A strict-correlation bound on the ground state of three electrons hopping on 8 sites of a simple cubic lattice

A finite lattice model has three spin-polarized electrons, at most one per site. The sites are A (0,1,0), B (1,1,0), C (0,0,1), D (0,1,1), E (1,1,1), F (0,2,1), G (1,2,1), H (0,1,2). The Coulomb pair energy 36/r is rounded to w = 36, 25, 21, 18, 16 at squared distances r² = 1, 2, 3, 4, 5. With n_i counting the particles on site i, the Hamiltonian is Ĥ = T + W, where W is the total repulsion and T hops with amplitude −t = −15 along the bonds AB, AD, BE, CD, DE, DF, DH, EG, FG. E₀ is its lowest eigenvalue.

Bounds are rounded outwards (lower ones down, upper ones up). Gaps come from the printed numbers.

The pair energies are
   B  C  D  E  F  G  H
A 36 25 36 25 25 21 18
B    21 25 36 21 25 16
C       36 25 18 16 25
D          36 36 25 36
E             25 36 25
F                36 25
G                   21

Upper bounds. Without hopping, a best configuration (list of occupied sites) is AGH, with repulsion 21 + 18 + 21 = 60, so E₀ ≤ 60. A trial vector from diagonalizing 56 states gives E₀ ≤ 5.69, with ⟨n⟩ = A 0.35, B 0.54, C 0.34, D 0.34, E 0.21, F 0.35, G 0.54, H 0.34 (rounding makes them total 3.01). Gaps are relative to the 54.31 that hopping gains.

Lower bounds. For any potential u, Ĥ = (T + Σ u_i n_i) + (W − Σ u_i n_i). The first part describes free fermions, and is at least the sum of its lowest filled levels, which are rounded down here. The second is classical, and is at least its minimum over the 56 configurations.
1. Take u = 0. The filled levels sum to −39.69 − 15.00 − 15.00 = −69.69. The classical minimum is 60, at AGH (tied with BCF). So E₀ ≥ −9.69 (gap 28%).
2. Take the mean field of the trial occupations, Σ_{j≠i} w_ij ⟨n_j⟩, rounded and shifted: u = (11, 1, 0, 23, 25, 11, 1, 0). The filled levels sum to −26.66 − 9.82 − 9.31 = −45.79. The classical minimum is 75 − 47 = 28, at AEF. So E₀ ≥ −17.79 (gap 43%).
3. Maximize over u, which is Kohn–Sham theory with the strictly correlated functional, and round: u = (7, 3, 0, 19, 11, 7, 3, 0). The filled levels sum to −30.11 − 10.14 − 10.03 = −50.28. The classical minimum is 75 − 25 = 50, at AEF (tied with AEH, AGH, BCF, BDG and CEF). So E₀ ≥ −0.28 (gap 11%).

Before u is rounded, mixtures of the free ground states and of the classical minima share one density, A 0.33, B 0.54, C 0.32, D 0.35, E 0.27, F 0.33, G 0.54, H 0.32 (uncertified). The determinant of the filled levels is itself a trial state, with energy at most 6.5. The gap of 5.97 has two sources: the trial vector lies 0.70 above step 3's sum of levels and 5.27 above its classical minimum. Eight of the vector's likeliest configurations are
configuration | repulsion W | Σu | W − Σu above its minimum | probability
BDG | 25 + 25 + 25 = 75 | 25 | 0 | 0.106
BCG | 21 + 25 + 16 = 62 | 6 | 6 | 0.083
BGH | 25 + 16 + 21 = 62 | 6 | 6 | 0.083
AGH | 21 + 18 + 21 = 60 | 10 | 0 | 0.066
BCF | 21 + 21 + 18 = 60 | 10 | 0 | 0.066
ACG | 25 + 21 + 16 = 62 | 10 | 2 | 0.059
BFH | 21 + 16 + 25 = 62 | 10 | 2 | 0.059
ADG | 36 + 21 + 25 = 82 | 29 | 3 | 0.051

Changing the hopping, with u optimized anew and each gap relative to that hopping's gain:
t | E₀ ≥, with u = 0 | E₀ ≥, best u | E₀ ≤ | gap
1 | 55.3 | 57.67 | 59.15 | 174%
2 | 50.7 | 54.74 | 56.97 | 74%
8 | 22.8 | 30.89 | 35.72 | 20%
15 | −9.7 | −0.28 | 5.69 | 11%
20 | −33.0 | −22.99 | −16.68 | 8.2%
80 | −311.7 | −300.30 | −293.29 | 2.0%